A one-dimensional atom A₃BC with contact forces

The real line holds three bosons A of mass 5 and charge −1, one particle B of mass 3 and charge 1 and a fixed centre C of charge 1. H = Σpᵢ²/2mᵢ + Σgᵢⱼδ(xᵢ − xⱼ) over ten pairs (ħ = 1), with the charges' products g(AA) = 1, g(AB) = −1, g(AC) = −1 and g(BC) = 1. Is A₃BC stable, and where is the bottom E of its spectrum?

Decimal bounds, including those on the margin of stability, are rounded outwards (lower ones down, upper ones up). Percentages come from the printed bounds.

A pair of reduced mass μ has the cusp exp(−κ|x|), with κ = −μg: κ(AA) = −1 × 5/2 = −5/2, κ(AB) = 1 × 15/8 = 15/8, κ(AC) = 1 × 5 = 5 and κ(BC) = −1 × 3 = −3. So AB is bound at −½ × 15/8 × 1 = −15/16 and AC is bound at −½ × 5 × 1 = −5/2.

Share each particle's kinetic energy equally among its attractive pairs (two for A, three for B), which then have reduced masses μ(AB) = 90/19 and μ(AC) = 10. Dropping the AA and BC repulsion leaves E ≥ −Σμg²/2 = −420/19 ≥ −22.1053.

Barta: E is at least the least Hψ/ψ of any positive ψ. The product ψ of the ten cusps cancels every δ, and decays in each gap at the rate a = Σκ of the pairs spanning it. With vᵢ = −∂ᵢ ln ψ/mᵢ, the ten orderings up to reflection have
ordering | a | v | Hψ/ψ = −Σ½mv² | probability, rounded to sum to 1
AAABC | 15/8, 35/4, 165/8, 12 | −3/8, −11/8, −19/8, 23/8, 0 | −2021/64 | 0.0009
AAACB | 15/8, 35/4, 165/8, 21/8 | −3/8, −11/8, −19/8, 0, 7/8 | −1301/64 | 0.0040
AABAC | 15/8, 35/4, 31/8, 12 | −3/8, −11/8, 13/8, −13/8, 0 | −1001/64 | 0.0047
AABCA | 15/8, 35/4, 31/8, 15/8 | −3/8, −11/8, 13/8, 0, 3/8 | −601/64 | 0.0300
AACAB | 15/8, 35/4, 3/4, 21/8 | −3/8, −11/8, 0, −3/8, 7/8 | −421/64 | 0.1108
AACBA | 15/8, 35/4, 3/4, 15/8 | −3/8, −11/8, 0, −3/8, 3/8 | −361/64 | 0.1552
ABAAC | 15/8, 3/4, 31/8, 12 | −3/8, 3/8, −5/8, −13/8, 0 | −521/64 | 0.0548
ABACA | 15/8, 3/4, 31/8, 15/8 | −3/8, 3/8, −5/8, 0, 3/8 | −121/64 | 0.3503
ACAAB | 15/8, 31/8, 3/4, 21/8 | −3/8, 0, 5/8, −3/8, 7/8 | −181/64 | 0.2502
BAAAC | 21/8, 3/4, 31/8, 12 | −7/8, 3/8, −5/8, −13/8, 0 | −581/64 | 0.0391
The least value, in AAABC, proves E ≥ −2021/64 ≥ −31.5782. The probabilities go as 1/Πa, and averaging with their unrounded values gives E ≤ −4.2398.

The v need not be a gradient. Squaring ∂ᵢ + mᵢvᵢ proves E ≥ −max Σ½mv² whenever the separation speeds of two neighbours, before and after their exchange, add up to at least −2g: −2 for AA, 2 for AB, 2 for AC and −2 for BC. The centre C keeps v = 0. The optimum rounds to this, with v reversed and negated in mirror images.
ordering | v | Σ½mv²
AAABC | −0.01, −0.01, −1, 1.65, 0 | 6.58425
AAACB | 0, −0.53, −1.53, 0, 0 | 6.5545
AABAC | −0.22, −1.22, −0.35, −1, 0 | 6.52575
AABCA | 0.01, −0.83, 1.25, 0, 1 | 6.56625
AACAB | −0.25, −1.25, 0, 0.47, 1.14 | 6.56415
AACBA | −0.35, −1.35, 0, −0.75, 0.58 | 6.54725
ABAAC | −1.11, −1.01, 0.12, −0.88, 0 | 6.5824
ABACA | −0.88, −0.57, −0.65, 0, 1.12 | 6.6156
ACAAB | −0.88, 0, 0.75, −0.25, 1.44 | 6.6089
BAAAC | −1.18, 0.72, −0.12, −1.12, 0 | 6.5566
In AABCA, for instance, AA has 2 × (−0.84) = −1.68, AB has 2.08 − 0.08 = 2 with ABACA, BC has −1.25 − 0.75 = −2 with AACBA and CA has 1 + 1 = 2 with AABAC. Hence E ≥ −6.6156.

For an upper bound, let the rate in a gap depend freely on the two groups that it separates: a = 3.1 for A–A₂BC, 3.3 for B–A₃C, 11.8 for C–A₃B, 9 for A₂–ABC, 3.1 for AB–A₂C, 6 for AC–A₂B and 17.4 for BC–A₃.
ordering | probability, rounded to sum to 1 | v | Σ½mv² | contacts Σga
AAABC | 0.0072 | −0.62, −1.18, −1.68, 28/15, 0 | 16.72 | 3.1 + 9 − 17.4 + 11.8 = 6.5
AAACB | 0.0258 | −0.62, −1.18, −1.68, 0, 1.1 | 13.31 | 3.1 + 9 − 17.4 + 3.3 = −2
AABAC | 0.0210 | −0.62, −1.18, 1, −1.16, 0 | 9.306 | 3.1 − 9 − 6 − 11.8 = −23.7
AABCA | 0.0798 | −0.62, −1.18, 1, 0, 0.62 | 6.903 | 3.1 − 9 + 6 − 3.1 = −3
AACAB | 0.1450 | −0.62, −1.18, 0, −0.04, 1.1 | 6.261 | 3.1 − 9 − 3.1 − 3.3 = −12.3
AACBA | 0.1543 | −0.62, −1.18, 0, 0, 0.62 | 5.403 | 3.1 − 9 + 3.1 − 3.1 = −5.9
ABAAC | 0.0608 | −0.62, 0, −0.58, −1.16, 0 | 5.166 | −3.1 − 3.1 + 6 − 11.8 = −12
ABACA | 0.2315 | −0.62, 0, −0.58, 0, 0.62 | 2.763 | −3.1 − 3.1 − 6 − 3.1 = −15.3
ACAAB | 0.2175 | −0.62, 0, 0.58, −0.04, 1.1 | 3.621 | −3.1 − 6 + 3.1 − 3.3 = −9.3
BAAAC | 0.0571 | −1.1, 0.04, −0.58, −1.16, 0 | 6.024 | −3.3 + 3.1 + 6 − 11.8 = −6
The unrounded entries give E ≤ −5.0342, and sums of 3, 8 and 24 such functions, with identical particles told apart and then symmetrized, give −5.1661, −5.2711 and −5.3230 (2.7 s).

Against E ≤ −5.3230, relative gaps are 315% for shared kinetic energy, 493% for Barta and 23% for the unrounded v, whose bound is −6.5729 (20 ms). Dropping the AA repulsion lowers that to −11.178. Dropping the BC repulsion lowers that to −7.909. Uncertified, the optimum's multipliers (and the trial state) give probability 0.117 (0.208) to ABACA, 0.118 (0.182) to ACAAB and 0.107 (0.167) to AACAB, the trial state's three likeliest orderings, while ⟨δ⟩ is 0.47 (0.96) for AA, 1.90 (1.66) for AB, 3.01 (3.22) for AC and 0.15 (1.10) for BC.

The same bound on the fragments gives thresholds of at least −5.2843 for A + A₂BC, at least −4.4098 for AB + A₂C, at least −4.3262 for AC + A₂B, at least −3.9590 for B + A₃C, at least −3.2795 for A₂ + ABC, at least −2.4758 for C + A₃B and 0 for BC + A₃. So A₃BC is stable, by at least 0.0387, or about 0.73% of |E|.